Casimir bounds for Fe₁₀ as a 10-site fragment of the honeycomb lattice

All 10 sites are Fe³⁺ (s = 5/2). H = Σ J Sᵢ·Sⱼ over 9 bonds (model values, cm⁻¹):
J = 60 on 2–3, 5–6, 7–8, 8–9
J = 50 on 1–2, 3–5, 4–7, 9–10
J = 10 on 5–8
Bound E₀, the lowest of its 6.0×10⁷ energies, by splitting H into solvable pieces.

Bounds, including those in the coupled state's steps, are rounded outwards (lower ones down, upper ones up). Gaps, the slack and its shares come from the printed numbers.

If H is a sum of pieces, E₀ is at least the sum of their lowest eigenvalues. S(A) sums the spins on the sites A, so S(A)² = Σ s(s+1) + 2Σ Sᵢ·Sⱼ. Two such spins of sizes a and b, coupled to c (written a ⊗ b → c), have S(A)·S(B) = [c(c+1) − a(a+1) − b(b+1)]/2. Images are under (4 10)(7 9).

Minimizing each bond, E₀ ≥ −4×50×(5/2)×(5/2 + 1) − 4×60×(5/2)×(5/2 + 1) − 10×(5/2)×(5/2 + 1) = −3937.5. That would need S₅·S(3,6,8) = −3×8.75 = −26.25, below its minimum −21.25.

A star is a site with some of its neighbours. A linear program shares the couplings among stars:
  10 S₈·S(5,7,9) ≥ −10×(5/2)×(15/2 + 1) = −212.5
  50 S₂·S(1,3) ≥ −50×(5/2)×(5 + 1) = −750
  50 S₅·S(3,6) ≥ −50×(5/2)×(5 + 1) = −750
  50 S₇·S(4,8) ≥ −50×(5/2)×(5 + 1) = −750; likewise S₉·S(8,10)
  10 S₂·S₃ ≥ −10×(5/2)×(5/2 + 1) = −87.5
  10 S₅·S₆ ≥ −10×(5/2)×(5/2 + 1) = −87.5
Pairs in several pieces get their full J: 50 + 10 = 60 on 2–3, 5–6, 7–8 (and pairs equivalent by symmetry). So E₀ ≥ −212.5 − 750 − 750 − 2×750 − 87.5 − 87.5 = −3387.5.

Any state's mean energy bounds E₀ from above. A collinear state with 2, 5, 7, 9 down satisfies every bond and gives −4×375 − 4×312.5 − 62.5 = −2812.5. In a coupled state Sᵢ acts as gᵢS(A) (projection theorem), with g = 1 at first. Joining A to B adds the energy K times the product S(A)·S(B), where K = Σ J gᵢgⱼ over the bonds between them:
  Align S(1,3) to 5: g = 1/2.
  Align S(8,10) to 5: g = 1/2.
  S(8,10) with S₉, 5 ⊗ 5/2 → 5/2: product (8.75 − 30 − 8.75)/2 = −15, K = 60×(1/2) + 50×(1/2) = 55, energy −825; g scales by (30 − 15)/8.75 = 12/7 and −5/7.
  S₄ with S(8,9,10), 5/2 ⊗ 5/2 → 5: product (30 − 8.75 − 8.75)/2 = 6.25, K = 0, energy 0; g scales by 1/2 and 1/2.
  S(1,3) with S₂, 5 ⊗ 5/2 → 5/2: product (8.75 − 30 − 8.75)/2 = −15, K = 50×(1/2) + 60×(1/2) = 55, energy −825; g scales by (30 − 15)/8.75 = 12/7 and −5/7.
  S(4,8,9,10) with S₇, 5 ⊗ 5/2 → 5/2: product (8.75 − 30 − 8.75)/2 = −15, K = 50×(1/2) + 60×(3/7) = 355/7, energy −5325/7; g scales by (30 − 15)/8.75 = 12/7 and −5/7.
  S(1,2,3) with S₆, 5/2 ⊗ 5/2 → 5: product (30 − 8.75 − 8.75)/2 = 6.25, K = 0, energy 0; g scales by 1/2 and 1/2.
  S(1,2,3,6) with S₅, 5 ⊗ 5/2 → 5/2: product (8.75 − 30 − 8.75)/2 = −15, K = 50×(3/7) + 60×(1/2) = 360/7, energy −5400/7; g scales by (30 − 15)/8.75 = 12/7 and −5/7.
  S(1,2,3,5,6) with S(4,7,8,9,10), 5/2 ⊗ 5/2 → 5: product (30 − 8.75 − 8.75)/2 = 6.25, K = 10×(−5/7)×(36/49) = −1800/343, energy < −32.79.
So E₀ ≤ −2×825 − 5325/7 − 5400/7 − 32.79 < −3214.9, with S = 5.

method | certified E₀ | relative gap to −3278.3
9 bonds | ≥ −3937.5 | 20%
+ 12 stars | ≥ −3387.5 | 3.3%
+ mixtures of S(A)², S(B)², S(A)·S(B) (1 s) | ≥ −3387.5 | 3.3%
SDP, ⟨O†O⟩ ≥ 0 for O linear in the spins (31 moments, <0.1 s) | ≥ −3937.6 | 20%
SDP, O quadratic (632 moments, 0.5 s) | ≥ −3284.2 | 0.18%
collinear | ≤ −2812.5 | 14%
coupled | ≤ −3214.9 | 1.9%
matrix-product state (80 multiplets kept, S = 5, 2 s) | ≤ −3278.3 | 0

Uncertified ⟨Sᵢ·Sⱼ⟩, averaged over images, in the matrix-product state (coupled state in brackets): −7.56 (−7.50) on 1–2, −7.24 (−7.50) on 2–3, −6.86 (−6.43) on 3–5, −7.62 (−7.50) on 4–7, −7.74 (−7.50) on 5–6, −4.48 (−3.28) on 5–8, −7.10 (−6.96) on 7–8. The last split's slack, −3278.3 + 3387.5 = 109.2, divides among its pieces by how far their means in that state (from unrounded correlations) exceed their minima:
piece | mean | minimum | share with images
50 S₇·S(4,8) | −736 | −750 | 26%
10 S₈·S(5,7,9) | −187 | −212.5 | 23%
50 S₅·S(3,6) | −730 | −750 | 18%
10 S₂·S₃ | −72.4 | −87.5 | 14%
10 S₅·S₆ | −77.4 | −87.5 | 9%
50 S₂·S(1,3) | −740 | −750 | 9%
Rounding makes the shares total 99%.